Raising a lower bound with batches of operators: 7 electrons in 6 orbitals of H₃C···H···CN with H1 2.37 Å from C2 and 1.07 Å from C6

The reacting complex H₃C···H···CN, with H1 2.37 Å from C2 and 1.07 Å from C6, in a straight line. Bond lengths in Å: C6–N 1.14. We keep 7 electrons in 6 localized ROHF/cc-pVDZ orbitals of the doublet, and freeze the other 16. Filled in the mean field: 1 = σ(H1–C6), 2 = sp(N), 3 = π(C6–N). Half filled: 4 = sp(C2). Empty: 5 = π*(C6–N), 6 = σ*(H1–C6).

Let a_p and b_p remove an up and a down electron from orbital p, and E_pq = a_p†a_q + b_p†b_q. Then H = Σ h_pq E_pq + ½ Σ (pq|rs) (E_pq E_rs − δ_qr E_ps) is defined by these rounded integrals, with h_pq = h_qp and (pq|rs) = (qp|rs) = (rs|pq). Any others are set to zero. That can drop small repulsion integrals, apart from their mean field, which we add to h. With that and the rounding, this H is only a model of the active space. Energies are in millihartree.
h11 = −2964, h22 = −2927, h33 = −2828, h44 = −1436, h55 = −2527, h66 = −1948, h12 = 27, h14 = 76, h16 = 213, h24 = 7, h26 = 44, h35 = 104, h46 = −158
(11|11) = 709, (11|22) = 247, (11|33) = 378, (11|44) = 226, (11|55) = 427, (11|66) = 660, (22|22) = 767, (22|33) = 482, (22|44) = 117, (22|55) = 504, (22|66) = 238, (33|33) = 532, (33|44) = 146, (33|55) = 529, (33|66) = 359, (44|44) = 572, (44|55) = 153, (44|66) = 261, (55|55) = 558, (55|66) = 403, (66|66) = 679
(13|13) = 18, (15|15) = 37, (16|16) = 153, (23|23) = 38, (25|25) = 57, (35|35) = 152, (36|36) = 11, (46|46) = 16, (56|56) = 22
(11|12) = 9, (11|14) = −31, (11|16) = −21, (11|26) = 11, (11|35) = 116, (11|46) = 46, (22|12) = −7, (22|14) = −11, (22|16) = −41, (22|24) = −9, (22|26) = −31, (22|35) = −170, (22|46) = 15, (33|14) = −21, (33|16) = −79, (33|26) = −14, (33|35) = −38, (33|46) = 26, (44|14) = 19, (44|16) = 36, (44|35) = 23, (44|46) = −51, (55|12) = −6, (55|14) = −24, (55|16) = −92, (55|26) = −14, (55|35) = −26, (55|46) = 30, (66|12) = 10, (66|14) = −20, (66|16) = 22, (66|26) = 12, (66|35) = 108, (66|46) = 44
(12|16) = 6, (13|15) = 25, (13|36) = −12, (13|56) = −18, (14|16) = 17, (14|35) = −8, (15|25) = −12, (15|36) = −17, (15|56) = −25, (16|26) = 8, (16|35) = −33, (23|25) = −43, (26|35) = 12, (35|46) = 10, (36|56) = 15

E₀ is the lowest energy of this finite-basis H for 7 electrons with total spin 1/2. ⟨H⟩ is linear in the moments γ_pq = ⟨E_pq⟩ and Γ(pq|rs) = ⟨E_pq E_rs⟩ − δ_qr γ_ps, the spin-free one- and two-electron reduced density matrices (RDMs). As H is real, we can take the state to be real, with γ_pq = γ_qp and Γ(pq|rs) = Γ(rs|pq) = Γ(qp|sr). Minimizing ⟨H⟩ over all values of the moments that meet a chosen set of necessary conditions is a semidefinite program, and gives a lower bound (the variational 2-RDM method, or bootstrap).

Our operators are the excitations E_pq, the triplet excitations M_pq = √6 b_p†a_q, the singlet pairs S_pq = b_q a_p + b_p a_q, the triplet pairs T_pq = √6 a_q a_p, the hole pairs S† and T†, and c_p = √2 a_p and c†. The square roots only clear fractions. Averaging a state over all directions of its spin leaves γ and Γ unchanged, so we always do so, for trial states too. Then γ and Γ determine the averages of our operators' products, through ⟨a_p†a_q⟩ = γ_pq/2, ⟨a_p†b_r†b_s a_q⟩ = [2Γ(pq|rs) + Γ(ps|rq)]/6 and ⟨a_p†a_r†a_s a_q⟩ = [Γ(pq|rs) − Γ(ps|rq)]/6, and the same with a and b exchanged.

The N-representability conditions that we impose are:
- Sum rules, two for the number of electrons and one for the total spin: Σ γ_pp = 7, Σ_r Γ(pq|rr) = 6γ_pq and Σ Γ(pq|qp) = −12.
- The square O†O has ⟨O†O⟩ ≥ 0 for every real combination O of the operators in a chosen basis, so that their moment matrix ⟨A†B⟩ is positive semidefinite. It has a block for each type of operator, and the constant 1 counts as type E. Complete blocks give the P (S, T), Q (S†, T†) and G (E, M) conditions.

For a cubic operator O, the three-body terms cancel in the anticommutator {O†, O} = O†O + OO†, which we take as its square. So ⟨{O†, O}⟩ ≥ 0 is one more condition on the same moments (Erdahl). Cubic operators in the basis get blocks of their own, with entries ⟨{A†, B}⟩. The blocks Ec and Ma hold the products E_pq c_r (spin 1/2) and M_pq a_r (spin 3/2), and if complete they give the T2 condition. Sc and Ta hold S_pq c_r (spin 1/2) and T_pq a_r (spin 3/2), and give T1. Not all are independent, as S_pq c_r + S_qr c_p + S_rp c_q = 0.

This H is small enough to diagonalize, so we do that first. To make a trial state, we take the main kets of the exact lowest state, and optimize and round their amplitudes. This trial state, which we don't normalize, gives an upper bound. In its kets, pq creates the singlet pair a_p†b_q† + a_q†b_p†, pp creates a_p†b_p†, and a lone p creates a_p†.
ψ = 500|11 22 33 4⟩ − 85|11 22 55 4⟩ − 39|22 33 66 4⟩ − 20|11 33 55 4⟩ − 9|13 22 56 4⟩ − 9|22 33 55 4⟩ + 7|22 33 44 6⟩ + 7|22 55 66 4⟩ − 5|12 33 55 4⟩ + 4|11 22 35 4⟩ − 3|11 22 35 6⟩ − 3|11 26 35 4⟩ + 3|12 33 66 4⟩ − 3|22 35 44 1⟩ − 2|11 22 66 4⟩ − 2|11 33 44 2⟩ + 2|16 22 33 4⟩ + 2|33 55 66 4⟩ + |11 26 55 4⟩ + |16 22 35 4⟩ − |16 22 55 4⟩ − |16 33 55 4⟩ − |22 44 55 6⟩
Its energy is U ≈ −11615.863, and its correlation energy, counted from its first ket, is 44. The orbitals hold 1.99, 2.00, 1.94, 1.00, 0.06 and 0.01 electrons. By the gap we mean U minus the lower bound, and by a gain or loss a rise or fall of the lower bound. We also use E₀ to judge our progress and decide when to stop.

We start with every linear and quadratic operator in the basis. The bound is then −11619.11.

For a large molecule, one solve for each operator is too slow, so here we add batches of up to 6. A candidate is an operator or small group that would give its block a negative eigenvalue at the minimizer, and its square is that of the lowest eigenvector. In each round we shortlist up to 80 candidates, by cheap estimates that use ψ. Choices are made before rounding, and ties or very near ties are broken arbitrarily. Gains, losses and computed bounds follow from the rounded gaps, so a very small gain or loss shows as zero. Moments, matrix entries, weights and other diagnostics are each rounded from unrounded values, so they can disagree in the last digits, or show as zero when small. Numbers are computed in floating point unless they are called proved. Proved bounds are rounded outwards, and the windows between them come from the printed numbers, as do percentages. By the minimizer we mean the optimal moments, taken near their analytic centre if they aren't unique.

If a square averages to −v at the minimizer, forcing it up to zero should raise the bound by about kv²/2, where k is its stiffness. A new operator often gains more than that, since it allows other squares too. One extra solve gives the stiffness of every square: 1/k = gᵀ(∇²Φ)⁻¹g, where g is the gradient of that average with respect to the independent moments, and Φ = −μ Σ log det is the interior-point solver's barrier, summed over the blocks and scalar inequalities, at the central path's point with μ = gap/200.

Candidates can overlap, if they push the minimizer the same way. With C_ij = g_iᵀ(∇²Φ)⁻¹g_j, the overlap of two is C_ij/√(C_ii C_jj), and a batch's joint estimate is the maximum of w·v − wᵀCw/2 over weights w ≥ 0. We fill batches in several ways: by violation per operator, by estimate per operator, by whatever adds most to the joint estimate per operator, and by estimate within each of the two most promising blocks, if that gives a full batch that is new. To offset the factors √6, we divide the violations in blocks Ma and Ta by 1.5 before comparing them. We then solve again for each batch and keep the best. The gains of single candidates and pairs are shown only for comparison, and the pairs are mostly those with the lowest and highest overlaps.

Round 1. The gap is 3.25.
The off-diagonal moments that lower the minimizer's energy most, relative to ψ, are Γ(16|16) = −0.169 (−0.155 in ψ; coefficient 153 in ⟨H⟩, counting every term with this moment), γ46 = 0.005 (0.001 in ψ; coefficient −316 in ⟨H⟩), Γ(15|15) = −0.057 (−0.035 in ψ; coefficient 37 in ⟨H⟩) and Γ(16|35) = 0.055 (0.043 in ψ; coefficient −66 in ⟨H⟩).
The candidates in any of the batches:
add | lowest eigenvector of the enlarged matrix | eigenvalue −v | eigenvector's square in ψ | k | kv²/2 | gain
E43c5 | E43c5 | −0.047 | 0.0060 | 71 | 0.08 | 0.03
M11a3 | M11a3 | −0.0012 | 0.0012 | 35000 | 0.03 | 0.04
M11a4 | M11a4 | −0.024 | 0.0053 | 150 | 0.04 | 0.03
M31a6 | M31a6 | −0.0034 | 0.0035 | 3600 | 0.02 | 0.04
M41a6 | M41a6 | −0.031 | 0.0045 | 490 | 0.24 | 0.15
M53a5 | M53a5 | −0.00035 | 0.0037 | 14000 | <0.01 | 0.00
M64a6 | M64a6 | −0.042 | 0.0056 | 390 | 0.34 | 0.17
S16c4, S44c1, S44c6 | 0.8 S16c4 − 0.5 S44c6 + 0.4 S44c1 | −0.010 | 0.0013 | 6200 | 0.31 | 0.27
S16c4, S66c1 | 0.7 S16c4 − 0.7 S66c1 | −0.0048 | 0.0030 | 7000 | 0.08 | 0.08
S34c5 | S34c5 | −0.047 | 0.0060 | 70 | 0.08 | 0.03
S56c1, S66c3 | S56c1 − 0.2 S66c3 | −0.0090 | 0.0018 | 6700 | 0.27 | 0.25
T14a6 | T14a6 | −0.035 | 0.0035 | 520 | 0.32 | 0.20
Some pairs of them:
one | other | overlap | gain from both
E43c5 | M64a6 | 0.10 | 0.19
E43c5 | S34c5 | 1.00 | 0.03
M41a6 | M53a5 | −0.24 | 0.16
M41a6 | T14a6 | 0.98 | 0.20
The batches:
filled by | candidates | sum of estimates | joint estimate | gain
most violated | E43c5; S34c5; M64a6; T14a6; M41a6; M11a4 | 1.10 | 0.47 | 0.24
highest estimates | M64a6; T14a6; M41a6; S56c1, S66c3; E43c5 | 1.25 | 0.78 | 0.52
best joint estimate | M64a6; S56c1, S66c3; T14a6; S16c4, S66c1 | 1.01 | 0.83 | 0.52
block Sc only | S56c1, S66c3; S16c4, S44c1, S44c6; S34c5 | 0.66 | 0.56 | 0.49
block Ma only | M64a6; M41a6; M11a4; M11a3; M31a6; M53a5 | 0.67 | 0.47 | 0.33
We keep M64a6, S16c4, S56c1, S66c1, S66c3 and T14a6.

The dual solution is a certificate: it writes ⟨H⟩ as the bound plus nonnegative terms, such as weighted squares. A term's slack is its value in ψ, so the slacks add up to the gap and show where the bound, or ψ, falls short. In a tight certificate, an operator's square can therefore have a large weight only if the operator nearly annihilates ψ. A certificate's split into squares isn't unique, so squares that we quote in different places can come from different splits.

Round 2. The gap is 2.729.
Terms with most slack, taking at most one from each block: the square of E56 + 0.74 E13 − 0.51 E31 − 0.32 E65 + … with weight 45 has 0.6; the square of M11 − 0.4 M66 + 0.27 M33 − 0.27 M55 + … with weight 62 has 0.21.
The candidates in any of the batches:
add | eigenvector | −v | in ψ | k | kv²/2 | gain
E45c3 | E45c3 | −0.0081 | 0.0060 | 39 | 0.001 | 0.001
M11a3 | M11a3 | −0.0010 | 0.0012 | 31000 | 0.016 | 0.018
M11a5, M13a6 | M11a5 − 0.2 M13a6 | −0.0034 | 0.0019 | 15000 | 0.087 | 0.096
M11a5, M13a6, M33a5 | 0.7 M11a5 − 0.7 M33a5 − 0.2 M13a6 | −0.0067 | 0.0019 | 7000 | 0.16 | 0.183
M51a6 | M51a6 | −0.0032 | 0.0032 | 10000 | 0.051 | 0.089
M55a6 | 0.8 M64a6 − 0.6 M55a6 | −0.0031 | 0.0041 | 1500 | 0.007 | 0.010
S11c3 | S56c1 − 0.1 S66c3 + 0.011 S11c3 | −0.00073 | 0.0011 | 120000 | 0.032 | 0.031
S11c5, S13c6 | S13c6 − 0.2 S11c5 − 0.06 S56c1 + … | −0.0076 | 0.0017 | 10000 | 0.29 | 0.308
S14c5 | S56c1 − 0.2 S66c3 − 0.2 S14c5 | −0.0017 | 0.0033 | 24000 | 0.035 | 0.051
S14c6 | 0.9 S14c6 − 0.4 S16c4 − 0.2 S66c1 | −0.0053 | 0.0040 | 730 | 0.010 | 0.024
S15c6 | 0.8 S56c1 − 0.6 S15c6 − 0.2 S66c3 | −0.00070 | 0.0022 | 22000 | 0.005 | 0.017
S35c6 | 0.9 S66c1 + 0.3 S35c6 − 0.3 S16c4 | −0.0019 | 0.0021 | 23000 | 0.042 | 0.049
S36c1 | S36c1 + 0.05 S56c1 + … | −0.0061 | 0.0015 | 6500 | 0.12 | 0.112
S44c5 | S44c5 + … | −0.0044 | 0.00058 | 1000 | 0.010 | 0.018
S45c1 | 0.9 S56c1 + 0.3 S45c1 − 0.2 S66c3 | −0.0069 | 0.0079 | 1400 | 0.033 | 0.084
S45c3 | S45c3 + 0.3 S16c4 + … | −0.0067 | 0.0051 | 46 | 0.001 | 0.002
S55c1 | S66c1 − 0.1 S16c4 − 0.04 S55c1 | −0.00049 | 0.0030 | 26000 | 0.003 | 0.007
Some pairs of them:
one | other | overlap | gain from both
E45c3 | S45c3 | 1.00 | 0.002
M11a5, M13a6 | S15c6 | −0.60 | 0.159
M51a6 | S44c5 | 0.78 | 0.090
S11c3 | S15c6 | 0.61 | 0.043
The batches:
filled by | candidates | sum of estimates | joint estimate | gain
most violated | E45c3; S45c1; S45c3; S36c1; S14c6; S44c5 | 0.175 | 0.15 | 0.202
highest estimates | S11c5, S13c6; S36c1; M51a6; M11a5, M13a6 | 0.548 | 0.30 | 0.345
best joint estimate | S11c5, S13c6; S11c3; M11a3; S55c1; S15c6 | 0.346 | 0.58 | 0.549
block Sc only | S11c5, S13c6; S36c1; S35c6; S11c3; S14c5 | 0.519 | 0.44 | 0.498
block Ma only | M51a6; M11a5, M13a6, M33a5; M11a3; M55a6 | 0.234 | 0.30 | 0.390
We keep M11a3, S11c3, S11c5, S13c6, S15c6 and S55c1.

Round 3. The gap is 2.180.
Slack in each block or other part of the certificate, leaving out any that rounds to zero: E 1.10, M 0.20, S 0.16, S† 0.21, T 0.04, T† 0.11, Ma 0.13, Sc 0.21, Ta 0.02.
Off the diagonal, the energy is lowered most by γ46 = 0.005 (0.001 in ψ; coefficient −316 in ⟨H⟩), Γ(16|16) = −0.160 (−0.155 in ψ; coefficient 153 in ⟨H⟩) and Γ(15|15) = −0.057 (−0.035 in ψ; coefficient 37 in ⟨H⟩).
The candidates in any of the batches:
add | eigenvector | −v | in ψ | k | kv²/2 | gain
E45c3 | E45c3 | −0.0036 | 0.0060 | 28 | <0.001 | 0.000
M13a6, M31a6, M33a5, M65a6 | 0.7 M31a6 + 0.5 M33a5 + 0.5 M65a6 + 0.2 M13a6 + … | −0.0065 | 0.0012 | 12000 | 0.25 | 0.264
M31a2 | M11a3 − 0.07 M31a2 | −0.00072 | 0.00063 | 93000 | 0.024 | 0.037
M51a6 | 0.7 M11a3 + 0.7 M51a6 | −0.0021 | 0.0015 | 17000 | 0.037 | 0.042
S14c5 | 0.7 S56c1 − 0.6 S13c6 + 0.3 S15c6 − 0.2 S14c5 + … | −0.0018 | 0.0028 | 21000 | 0.034 | 0.050
S14c6 | 0.9 S14c6 − 0.4 S16c4 − 0.3 S66c1 + 0.03 S55c1 | −0.0044 | 0.0039 | 1100 | 0.011 | 0.024
S15c2 | S13c6 − 0.2 S15c6 − 0.2 S11c5 − 0.08 S15c2 + … | −0.00069 | 0.0016 | 190000 | 0.045 | 0.049
S16c3 | 0.7 S13c6 + 0.6 S16c3 − 0.4 S56c1 + 0.06 S15c6 + … | −0.0012 | 0.00046 | 64000 | 0.046 | 0.052
S33c1 | 0.9 S66c1 − 0.4 S55c1 − 0.3 S16c4 − 0.06 S33c1 | −0.0038 | 0.0047 | 7200 | 0.052 | 0.058
S34c6 | 0.7 S15c6 + 0.5 S13c6 − 0.4 S56c1 + 0.2 S34c6 + … | −0.0036 | 0.0035 | 2600 | 0.017 | 0.042
S36c1 | 0.9 S36c1 − 0.4 S13c6 + 0.2 S56c1 + 0.1 S11c5 + … | −0.0027 | 0.0013 | 11000 | 0.040 | 0.052
S44c6 | S44c6 − 0.2 S16c4 + 0.07 S66c1 + … | −0.0049 | 0.00085 | 1400 | 0.017 | 0.021
S45c3 | S45c3 + 0.3 S16c4 − 0.07 S66c1 + … | −0.0058 | 0.0051 | 34 | 0.001 | 0.003
S66c5 | S13c6 − 0.2 S56c1 − 0.1 S11c5 + 0.012 S66c5 + … | −0.00086 | 0.00082 | 310000 | 0.11 | 0.064
Some pairs of them:
one | other | overlap | gain from both
E45c3 | S45c3 | 1.00 | 0.003
S15c2 | S36c1 | 0.16 | 0.100
S16c3 | S36c1 | 0.94 | 0.052
S34c6 | S45c3 | −0.30 | 0.044
The batches:
filled by | candidates | sum of estimates | joint estimate | gain
most violated | S45c3; S44c6; S14c6; S33c1; S34c6; E45c3 | 0.098 | 0.087 | 0.147
highest estimates | S66c5; M13a6, M31a6, M33a5, M65a6; S33c1 | 0.412 | 0.45 | 0.379
best joint estimate | S66c5; M13a6, M31a6, M33a5, M65a6; S44c6 | 0.377 | 0.50 | 0.418
block Ma only | M13a6, M31a6, M33a5, M65a6; M51a6; M31a2 | 0.311 | 0.28 | 0.320
block Sc only | S66c5; S33c1; S15c2; S16c3; S36c1; S14c5 | 0.327 | 0.23 | 0.271
We keep M13a6, M31a6, M33a5, M65a6, S44c6 and S66c5. The new certificate has M13a6 in the square of M31a6 + 0.65 M33a5 + 0.42 M65a6 + 0.24 M13a6 + …, with weight 41, and its cross terms with M13a6 supply −34 of the coefficient −36 of Γ(13|56) in ⟨H⟩.

Round 4. The gap is 1.762.
The candidates in any of the batches:
add | eigenvector | −v | in ψ | k | kv²/2 | gain
E43c5 | E43c5 | −0.012 | 0.0060 | 20 | 0.001 | 0.000
M14a5 | M11a3 − 0.016 M14a5 + … | −0.00071 | 0.0013 | 60000 | 0.015 | 0.026
M21a5 | 0.9 M31a6 − 0.2 M11a3 − 0.2 M65a6 − 0.1 M21a5 + … | −0.00081 | 0.0022 | 74000 | 0.024 | 0.038
M23a6 | 0.7 M31a6 − 0.6 M65a6 − 0.2 M33a5 − 0.1 M23a6 + … | −0.0018 | 0.0015 | 28000 | 0.045 | 0.044
M31a2 | M11a3 − 0.2 M31a6 − 0.07 M31a2 − 0.06 M13a6 + … | −0.00088 | 0.00061 | 84000 | 0.033 | 0.043
M51a2 | M31a6 + 0.2 M13a6 + 0.1 M33a5 − 0.012 M51a2 + … | −0.00085 | 0.0021 | 79000 | 0.029 | 0.040
M53a5, M61a5 | 0.9 M53a5 + 0.3 M11a3 + 0.1 M61a5 − 0.1 M33a5 + … | −0.0037 | 0.00075 | 6700 | 0.046 | 0.081
M54a5 | 0.9 M54a5 + 0.4 M64a6 | −0.010 | 0.0023 | 29 | 0.001 | 0.010
S14c6 | 0.9 S14c6 − 0.4 S16c4 − 0.3 S66c1 − 0.2 S44c6 + … | −0.0067 | 0.0041 | 1700 | 0.038 | 0.058
S15c2 | S13c6 + 0.2 S56c1 − 0.1 S11c5 − 0.08 S15c2 + … | −0.00068 | 0.00087 | 260000 | 0.060 | 0.061
S15c4 | 0.7 S15c6 − 0.5 S13c6 − 0.4 S56c1 + 0.2 S15c4 + … | −0.0021 | 0.0023 | 8200 | 0.018 | 0.062
S16c3 | 0.9 S16c3 + 0.3 S13c6 − 0.2 S56c1 − 0.07 S15c6 + … | −0.00085 | 0.00032 | 76000 | 0.027 | 0.061
S34c5 | S34c5 − 0.3 S44c6 + 0.1 S16c4 − 0.05 S55c1 + … | −0.012 | 0.0058 | 24 | 0.002 | 0.002
S34c6 | 0.7 S15c6 − 0.5 S56c1 + 0.4 S13c6 + 0.3 S34c6 + … | −0.0053 | 0.0060 | 890 | 0.013 | 0.034
S36c1 | S36c1 − 0.2 S13c6 + 0.1 S56c1 + 0.08 S11c5 + … | −0.0014 | 0.00067 | 30000 | 0.029 | 0.061
S46c1 | 0.6 S46c1 + 0.6 S16c4 + 0.4 S66c1 + 0.3 S44c6 + … | −0.0031 | 0.0018 | 8600 | 0.041 | 0.058
T34a5 | T14a6 − 0.3 T34a5 | −0.0012 | 0.0026 | 16000 | 0.012 | 0.009
Some pairs of them:
one | other | overlap | gain from both
E43c5 | M54a5 | 0.98 | 0.010
E43c5 | S34c5 | 0.99 | 0.002
M51a2 | S14c6 | 0.02 | 0.095
S14c6 | T34a5 | −0.52 | 0.093
The batches:
filled by | candidates | sum of estimates | joint estimate | gain
most violated | E43c5; S34c5; S14c6; M54a5; S34c6; S46c1 | 0.096 | 0.056 | 0.094
highest estimates | S15c2; M23a6; S46c1; S14c6; M31a2; S36c1 | 0.246 | 0.17 | 0.260
best joint estimate | S15c2; S46c1; T34a5; M23a6; S16c3; M14a5 | 0.200 | 0.26 | 0.292
block Sc only | S15c2; S46c1; S14c6; S36c1; S16c3; S15c4 | 0.213 | 0.15 | 0.238
block Ma only | M23a6; M31a2; M51a2; M21a5; M53a5, M61a5 | 0.177 | 0.13 | 0.225
We keep M14a5, M23a6, S15c2, S16c3, S46c1 and T34a5.

Round 5. The gap is 1.470.
Terms with most slack: the square of E55 + 0.98 E33 + 0.85 E22 − 4.77 + … with weight 249 has 0.27; the square of M31a6 + 0.29 M33a5 + 0.16 M13a6 + 0.1 M65a6 + … with weight 93 has 0.11; the square of T14a6 − 0.29 T34a5 with weight 36 has 0.10.
Off the diagonal, the energy is lowered most by γ46 = 0.0037 (0.0011 in ψ; coefficient −316 in ⟨H⟩), Γ(11|14) = 0.011 (0.000 in ψ; coefficient −62 in ⟨H⟩), Γ(16|16) = −0.159 (−0.155 in ψ; coefficient 153 in ⟨H⟩) and Γ(22|26) = 0.009 (−0.001 in ψ; coefficient −62 in ⟨H⟩).
The candidates in any of the batches:
add | eigenvector | −v | in ψ | k | kv²/2 | gain
E43c5 | E43c5 | −0.0029 | 0.0060 | 18 | <0.001 | 0.000
M31a2 | 0.9 M11a3 − 0.3 M31a6 − 0.06 M31a2 − 0.06 M13a6 + … | −0.00065 | 0.00066 | 74000 | 0.016 | 0.019
M31a4 | M31a6 + 0.2 M33a5 + 0.1 M13a6 + 0.1 M31a4 + … | −0.0018 | 0.0019 | 6500 | 0.011 | 0.030
M51a2 | M31a6 + 0.1 M13a6 − 0.06 M23a6 − 0.01 M51a2 + … | −0.00062 | 0.0011 | 210000 | 0.040 | 0.051
M51a4 | M31a6 + 0.1 M13a6 + 0.08 M11a3 − 0.02 M51a4 + … | −0.0012 | 0.0016 | 34000 | 0.024 | 0.045
M54a6 | 0.9 M31a6 + 0.3 M65a6 + 0.1 M13a6 − 0.1 M54a6 + … | −0.0010 | 0.0017 | 31000 | 0.016 | 0.030
M61a3 | 0.7 M31a6 − 0.7 M33a5 + 0.2 M11a3 + 0.017 M61a3 + … | −0.0012 | 0.00074 | 41000 | 0.030 | 0.041
S11c4 | S44c6 + 0.2 S46c1 + 0.2 S66c1 − 0.017 S11c4 + … | −0.0011 | 0.00049 | 10000 | 0.006 | 0.011
S12c5 | S16c3 − 0.2 S15c6 + 0.08 S11c5 − 0.07 S12c5 + … | −0.00041 | 0.00057 | 280000 | 0.024 | 0.034
S14c5 | 0.6 S13c6 − 0.6 S16c3 − 0.5 S56c1 + 0.2 S14c5 + … | −0.0018 | 0.0023 | 14000 | 0.023 | 0.048
S15c4 | 0.7 S15c6 − 0.5 S13c6 − 0.4 S56c1 + 0.2 S15c4 + … | −0.0022 | 0.0022 | 8100 | 0.020 | 0.063
S25c1 | S16c3 − 0.2 S15c6 + 0.08 S11c5 + 0.07 S25c1 + … | −0.00041 | 0.00056 | 280000 | 0.024 | 0.034
S26c3 | 0.8 S16c3 − 0.5 S13c6 + 0.2 S26c3 + 0.1 S11c5 + … | −0.00076 | 0.00074 | 66000 | 0.019 | 0.037
S34c5 | 0.8 S34c5 + 0.4 S16c4 + 0.3 S46c1 + 0.3 S44c6 + … | −0.0027 | 0.0035 | 41 | <0.001 | 0.005
S34c6 | 0.6 S13c6 + 0.6 S15c6 − 0.3 S16c3 + 0.3 S34c6 + … | −0.0048 | 0.0050 | 1200 | 0.014 | 0.038
S44c1 | 0.8 S46c1 − 0.4 S44c1 + 0.4 S66c1 − 0.2 S16c4 + … | −0.0021 | 0.0022 | 7900 | 0.017 | 0.031
S44c1, S45c3 | 0.6 S46c1 − 0.4 S44c1 − 0.4 S45c3 + 0.4 S44c6 + … | −0.0047 | 0.0014 | 430 | 0.005 | 0.039
S46c3 | 0.7 S16c3 − 0.5 S15c6 − 0.4 S13c6 + 0.2 S46c3 + … | −0.0022 | 0.0029 | 5200 | 0.013 | 0.035
Some pairs of them:
one | other | overlap | gain from both
E43c5 | S34c5 | 0.98 | 0.005
E43c5 | S44c1, S45c3 | −0.85 | 0.046
S12c5 | S15c4 | −0.01 | 0.097
S12c5 | S25c1 | 1.00 | 0.034
The batches:
filled by | candidates | sum of estimates | joint estimate | gain
most violated | S34c6; E43c5; S34c5; S44c1, S45c3; S46c3 | 0.032 | 0.037 | 0.121
highest estimates | M51a2; M61a3; S25c1; S12c5; M51a4; S14c5 | 0.165 | 0.11 | 0.251
best joint estimate | M51a2; S14c5; S44c1; M61a3; S11c4; S26c3 | 0.135 | 0.14 | 0.281
block Ma only | M51a2; M61a3; M51a4; M31a2; M54a6; M31a4 | 0.137 | 0.11 | 0.243
block Sc only | S25c1; S12c5; S14c5; S15c4; S26c3; S44c1 | 0.127 | 0.081 | 0.205
We keep M51a2, M61a3, S11c4, S14c5, S26c3 and S44c1. To see why M33a5 and M61a3 go together, note that M33a5|13 22 56 4⟩ = −M61a3|11 22 33 4⟩. These kets have amplitudes −9 and 500 in ψ, so they cancel in M33a5 − 0.018 M61a3. Its square averages to 0.0018 in ψ, against 0.0037 for M33a5 alone. The new certificate has M61a3 in the square of M31a6 − 0.7 M33a5 + 0.39 M11a3 + 0.016 M61a3 + …, with weight 43.

Round 6. The gap is 1.189.
The candidates in any of the batches:
add | eigenvector | −v | in ψ | k | kv²/2 | gain
M31a2 | 0.7 M11a3 − 0.6 M31a6 − 0.3 M33a5 − 0.06 M31a2 + … | −0.00048 | 0.00072 | 81000 | 0.009 | 0.021
M41a3 | 0.8 M31a6 + 0.5 M11a3 + 0.3 M33a5 + 0.017 M41a3 + … | −0.00064 | 0.0016 | 38000 | 0.008 | 0.020
M51a4 | M31a6 + 0.1 M13a6 − 0.05 M23a6 − 0.014 M51a4 + … | −0.00055 | 0.0011 | 110000 | 0.017 | 0.034
M53a5, M61a5 | 0.9 M53a5 + 0.3 M11a3 − 0.2 M33a5 − 0.1 M65a6 + … | −0.0025 | 0.00081 | 7400 | 0.023 | 0.043
M54a6 | M31a6 + 0.2 M65a6 + 0.1 M13a6 − 0.09 M54a6 + … | −0.00080 | 0.0014 | 40000 | 0.013 | 0.029
S12c3 | 0.6 S56c1 + 0.6 S16c3 + 0.5 S15c6 − 0.01 S12c3 + … | −0.00039 | 0.00071 | 310000 | 0.024 | 0.025
S12c5 | 0.9 S16c3 + 0.4 S56c1 + 0.3 S13c6 − 0.06 S12c5 + … | −0.00028 | 0.00048 | 350000 | 0.014 | 0.028
S22c5, S33c5 | S33c5 − 0.2 S22c5 − 0.1 S11c5 + 0.09 S16c3 + … | −0.0048 | 0.0019 | 6100 | 0.070 | 0.105
S25c1 | 0.9 S16c3 + 0.4 S56c1 + 0.3 S13c6 + 0.06 S25c1 + … | −0.00028 | 0.00049 | 350000 | 0.014 | 0.028
S34c5 | 0.7 S44c6 − 0.5 S34c5 − 0.4 S46c1 − 0.3 S16c4 + … | −0.0021 | 0.0013 | 140 | <0.001 | 0.006
S34c6 | 0.7 S15c6 + 0.5 S13c6 − 0.3 S56c1 + 0.2 S34c6 + … | −0.0025 | 0.0026 | 2000 | 0.006 | 0.017
S35c4 | 0.6 S44c6 − 0.6 S16c4 + 0.4 S35c4 − 0.3 S44c1 + … | −0.0016 | 0.0012 | 1200 | 0.002 | 0.005
S45c3 | 0.6 S44c1 − 0.5 S46c1 + 0.5 S45c3 + 0.3 S16c4 + … | −0.0020 | 0.0020 | 230 | <0.001 | 0.006
S46c5 | 0.8 S16c3 + 0.4 S56c1 + 0.4 S15c6 − 0.012 S46c5 + … | −0.00028 | 0.00058 | 360000 | 0.014 | 0.026
Some pairs of them:
one | other | overlap | gain from both
M54a6 | S34c6 | 0.72 | 0.035
M54a6 | S35c4 | 0.09 | 0.034
S12c5 | S25c1 | 1.00 | 0.028
S34c5 | S45c3 | −0.74 | 0.027
The batches:
filled by | candidates | sum of estimates | joint estimate | gain
most violated | S34c6; S22c5, S33c5; S34c5; S45c3; S35c4 | 0.078 | 0.081 | 0.126
highest estimates | S22c5, S33c5; S12c3; M51a4; S46c5; S12c5 | 0.139 | 0.12 | 0.230
best joint estimate | S22c5, S33c5; S12c3; M54a6; S12c5; M51a4 | 0.138 | 0.13 | 0.209
block Sc only | S22c5, S33c5; S12c3; S46c5; S12c5; S25c1 | 0.136 | 0.11 | 0.207
block Ma only | M51a4; M54a6; M53a5, M61a5; M31a2; M41a3 | 0.070 | 0.052 | 0.138
We keep M51a4, S12c3, S12c5, S22c5, S33c5 and S46c5. The new certificate has M51a4 in the square of M31a6 − 0.22 M33a5 + 0.11 M11a3 − 0.006 M51a4 + …, with weight 121.

Round 7. The gap is 0.959.
Off the diagonal, the energy is lowered most by γ46 = 0.0039 (0.0011 in ψ; coefficient −316 in ⟨H⟩), Γ(11|14) = 0.011 (0.000 in ψ; coefficient −62 in ⟨H⟩) and Γ(14|33) = 0.015 (0.000 in ψ; coefficient −42 in ⟨H⟩).
The candidates in any of the batches:
add | eigenvector | −v | in ψ | k | kv²/2 | gain
E45c3 | E45c3 | −0.017 | 0.0060 | 10 | 0.001 | 0.001
E54c5, E55c4 | 0.9 E54c5 + 0.4 E55c4 | −0.015 | 0.0024 | 15 | 0.002 | 0.001
M31a2 | 0.7 M31a6 + 0.6 M33a5 − 0.2 M11a3 + 0.03 M31a2 + … | −0.00015 | 0.00057 | 360000 | 0.004 | 0.007
M33a4 | M33a4 + 0.04 M64a6 | −0.013 | 0.0054 | 10 | 0.001 | 0.001
M41a3 | M31a6 + 0.1 M13a6 + 0.1 M11a3 + 0.007 M41a3 + … | −0.00013 | 0.00091 | 420000 | 0.004 | 0.009
M43a6 | 0.8 M65a6 + 0.5 M33a5 + 0.1 M43a6 − 0.09 M11a3 + … | −0.0011 | 0.0015 | 20000 | 0.012 | 0.019
M54a6 | M31a6 + 0.2 M65a6 + 0.1 M13a6 − 0.06 M54a6 + … | −0.00047 | 0.00093 | 93000 | 0.010 | 0.020
M62a3 | M65a6 − 0.1 M31a6 + 0.06 M23a6 − 0.009 M62a3 + … | −0.00048 | 0.0010 | 45000 | 0.005 | 0.010
M63a4 | 0.9 M65a6 + 0.5 M33a5 − 0.07 M11a3 + 0.017 M63a4 + … | −0.00080 | 0.0012 | 29000 | 0.009 | 0.019
S11c6 | 0.7 S16c4 − 0.5 S44c6 + 0.4 S11c6 + 0.2 S46c1 + … | −0.00056 | 0.0012 | 27000 | 0.004 | 0.009
S15c4 | 0.7 S16c3 + 0.4 S13c6 − 0.3 S15c6 − 0.2 S15c4 + … | −0.0010 | 0.0015 | 8200 | 0.004 | 0.028
S22c3, S55c3 | S55c3 − 0.2 S16c3 + 0.1 S33c5 + 0.1 S13c6 + … | −0.0046 | 0.00040 | 6700 | 0.071 | 0.081
S34c6 | 0.6 S15c6 − 0.5 S33c5 + 0.5 S13c6 + 0.1 S34c6 + … | −0.0017 | 0.0017 | 3700 | 0.005 | 0.015
S35c4 | 0.8 S44c6 + 0.4 S35c4 − 0.4 S16c4 − 0.1 S44c1 + … | −0.0031 | 0.0012 | 570 | 0.003 | 0.004
S36c4 | 0.6 S16c3 + 0.5 S15c6 + 0.5 S13c6 − 0.1 S36c4 + … | −0.00062 | 0.0010 | 30000 | 0.006 | 0.013
S45c3 | S45c3 − 0.1 S46c1 + 0.1 S44c1 + 0.07 S16c4 + … | −0.016 | 0.0053 | 10 | 0.001 | 0.002
S46c3 | 0.6 S16c3 + 0.5 S33c5 − 0.4 S15c6 + 0.1 S46c3 + … | −0.0013 | 0.0016 | 6700 | 0.006 | 0.015
Some pairs of them:
one | other | overlap | gain from both
E45c3 | E54c5, E55c4 | 1.00 | 0.001
E54c5, E55c4 | S34c6 | −0.25 | 0.016
E54c5, E55c4 | S45c3 | 1.00 | 0.002
M31a2 | M62a3 | −0.02 | 0.016
The batches:
filled by | candidates | sum of estimates | joint estimate | gain
most violated | E45c3; S45c3; M33a4; E54c5, E55c4; S35c4 | 0.008 | 0.004 | 0.007
highest estimates | S22c3, S55c3; M43a6; M54a6; M63a4; S36c4 | 0.108 | 0.081 | 0.124
best joint estimate | S22c3, S55c3; S11c6; M31a2; M63a4; M54a6 | 0.098 | 0.093 | 0.130
block Sc only | S22c3, S55c3; S36c4; S46c3; S34c6; S15c4 | 0.092 | 0.077 | 0.120
block Ma only | M43a6; M54a6; M63a4; M62a3; M41a3; M31a2 | 0.044 | 0.028 | 0.076
We keep M31a2, M54a6, M63a4, S11c6, S22c3 and S55c3.

Round 8. The gap is 0.829.
The candidates in any of the batches:
add | eigenvector | −v | in ψ | k | kv²/2 | gain
E45c3 | E45c3 | −0.017 | 0.0060 | 11 | 0.002 | 0.000
M21a3 | 0.8 M21a3 − 0.5 M11a3 + 0.2 M31a2 + 0.09 M31a6 + … | −0.0027 | 0.0012 | 3100 | 0.011 | 0.015
M32a6 | 0.9 M32a6 − 0.3 M31a6 + 0.2 M23a6 − 0.1 M65a6 + … | −0.0021 | 0.0012 | 2500 | 0.006 | 0.010
M33a4 | M33a4 + 0.04 M64a6 | −0.010 | 0.0054 | 11 | 0.001 | 0.000
M41a3 | 0.9 M31a6 − 0.3 M33a5 + 0.3 M11a3 + 0.007 M41a3 + … | −0.00012 | 0.00065 | 430000 | 0.003 | 0.007
M43a6 | 0.9 M65a6 + 0.4 M33a5 − 0.2 M31a6 + 0.07 M43a6 + … | −0.00052 | 0.0011 | 38000 | 0.005 | 0.011
M62a3 | M65a6 − 0.1 M31a6 + 0.07 M11a3 − 0.009 M62a3 + … | −0.00040 | 0.0010 | 43000 | 0.003 | 0.005
M64a5 | 0.9 M33a5 + 0.4 M65a6 − 0.2 M11a3 − 0.05 M64a5 + … | −0.00024 | 0.00037 | 87000 | 0.003 | 0.005
S13c4 | 0.9 S15c6 + 0.4 S55c3 + 0.2 S33c5 + 0.01 S13c4 + … | −0.00020 | 0.00065 | 220000 | 0.004 | 0.007
S16c2 | 0.6 S46c1 − 0.5 S16c2 − 0.4 S44c1 + 0.4 S66c1 + … | −0.0012 | 0.0019 | 6800 | 0.005 | 0.007
S26c1 | 0.5 S26c1 − 0.5 S16c4 + 0.5 S66c1 − 0.3 S44c1 + … | −0.0024 | 0.0021 | 3100 | 0.009 | 0.011
S33c1 | 0.7 S66c1 + 0.5 S46c1 − 0.4 S44c1 − 0.03 S33c1 + … | −0.00072 | 0.0020 | 16000 | 0.004 | 0.009
S33c6 | 0.7 S16c4 + 0.6 S11c6 − 0.3 S66c1 − 0.07 S33c6 + … | −0.00071 | 0.0013 | 40000 | 0.010 | 0.014
S35c4 | 0.8 S44c6 − 0.4 S16c4 + 0.4 S35c4 − 0.1 S11c6 + … | −0.0020 | 0.00095 | 780 | 0.002 | 0.006
S36c4 | 0.8 S13c6 − 0.5 S56c1 − 0.2 S15c6 − 0.06 S36c4 + … | −0.00021 | 0.00054 | 160000 | 0.004 | 0.008
S45c3 | S45c3 + 0.2 S44c1 − 0.1 S46c1 + 0.08 S16c4 + … | −0.017 | 0.0052 | 13 | 0.002 | 0.001
S55c6 | 0.7 S11c6 + 0.7 S16c4 − 0.2 S66c1 + 0.015 S55c6 + … | −0.0010 | 0.0013 | 30000 | 0.015 | 0.018
Some pairs of them:
one | other | overlap | gain from both
E45c3 | M33a4 | 0.99 | 0.000
E45c3 | S45c3 | 1.00 | 0.001
M32a6 | S36c4 | −0.19 | 0.021
M41a3 | S33c1 | 0.16 | 0.014
The batches:
filled by | candidates | sum of estimates | joint estimate | gain
most violated | S45c3; E45c3; M33a4; S26c1; S35c4; M21a3 | 0.027 | 0.024 | 0.035
highest estimates | S55c6; M21a3; S33c6; S26c1; M32a6; M43a6 | 0.056 | 0.036 | 0.054
best joint estimate | S55c6; M21a3; S36c4; S26c1; M64a5; S13c4 | 0.046 | 0.048 | 0.069
block Sc only | S55c6; S33c6; S26c1; S16c2; S13c4; S33c1 | 0.047 | 0.026 | 0.042
block Ma only | M21a3; M32a6; M43a6; M62a3; M41a3; M64a5 | 0.031 | 0.023 | 0.047
We keep M21a3, M64a5, S13c4, S26c1, S36c4 and S55c6. Since M64a5 takes an electron from the nearly empty π*(C6–N), and its adjoint takes an electron from the nearly empty σ*(H1–C6), both nearly annihilate ψ, and its square averages to only 0.11 there. The new certificate has M64a5 in the square of M33a5 + 0.48 M31a6 + 0.48 M65a6 − 0.02 M64a5 + …, with weight 46.

With 48 operators added, the bound is −11616.623 and the gap is 0.760. We stop here to keep the program small.

To judge what completing one block would gain, we can add up kv²/2 over the negative eigenvectors that it would have at the last minimizer:
block | lowest eigenvalue | Σ kv²/2 | gain
Ec | −0.041 | 0.48 | 0.578
Ma | −0.035 | 0.14 | 0.239
Sc | −0.070 | 0.063 | 0.244
Ta | −0.0015 | 0.005 | 0.009
Completing every cubic block would leave a gap of 0.174.

Call an orbital full if it holds over 1.5 electrons in ψ, empty if under 0.5, and otherwise half-full. This is what the bound loses when a whole class of operators is taken out of the basis, leaving aside the constant and any linear operators:
block | takes electrons from | puts them into | operators | loss
Ma | full, full | full | 3 | 0.036
Ma | empty, full | full | 4 | 0.282
Ma | empty, half-full | full | 1 | 0.001
Ma | full, full | empty | 2 | 0.060
Ma | full, half-full | empty | 2 | 0.030
Ma | empty, half-full | empty | 3 | 0.025
Ma | empty, empty | empty | 1 | 0.011
Sc | full, full, full | – | 3 | 0.119
Sc | full, full, half-full | – | 2 | 0.037
Sc | empty, full, full | – | 10 | 1.199
Sc | empty, full, half-full | – | 4 | 0.215
Sc | empty, empty, full | – | 6 | 0.404
Sc | full, half-full, half-full | – | 1 | 0.053
Sc | empty, half-full, half-full | – | 1 | 0.114
Sc | empty, empty, half-full | – | 1 | 0.047
Sc | empty, empty, empty | – | 2 | 0.133
Ta | empty, full, half-full | – | 2 | 0.025

The sum-of-squares certificate for the conditions that we chose, rounded to rational numbers and verified in exact arithmetic, proves E₀ ≥ −11616.623. These are some of its main squares:
weight | operator | slack
263 | E35 + 0.26 E11 + 0.25 E66 − 0.47 + … | 0.10
163 | E16 − 0.7 E55 − 0.68 E33 + 3.58 + … | 0.05
118 | S16c3 + 0.31 S56c1 + 0.25 S33c5 + 0.18 S13c6 + … | 0.03
107 | M31a6 + 0.13 M13a6 + 0.09 M33a5 − 0.09 M11a3 + … | 0.07
97 | S13c6 − 0.61 S56c1 − 0.14 S11c5 + 0.08 S55c3 + … | 0.07
31 | S33c5 + 0.26 S55c3 − 0.23 S22c5 + 0.11 S12c5 + … | 0.03
The sum E11 + E66 counts the electrons in σ(H1–C6) and σ*(H1–C6) together, and that number fluctuates much less than its parts: its variance is 0.0020 in ψ, against 0.028 for E11 alone.
The sum E33 + E55 counts the electrons in π(C6–N) and π*(C6–N) together, and that number fluctuates much less than its parts: its variance is 0.0083 in ψ, against 0.12 for E55 alone.
Since S33c5 takes an electron from the nearly empty π*(C6–N), and its adjoint puts an electron into the nearly full π(C6–N), both nearly annihilate ψ, and its square averages to only 0.017 there.

With the trial state, we have proved −11616.623 ≤ E₀ ≤ −11615.863, a window of 0.760, or 1.7% of ψ's correlation energy. Our earlier diagonalization gave E₀ ≈ −11615.935, so the lower bound is off by 0.688 and the upper by 0.072.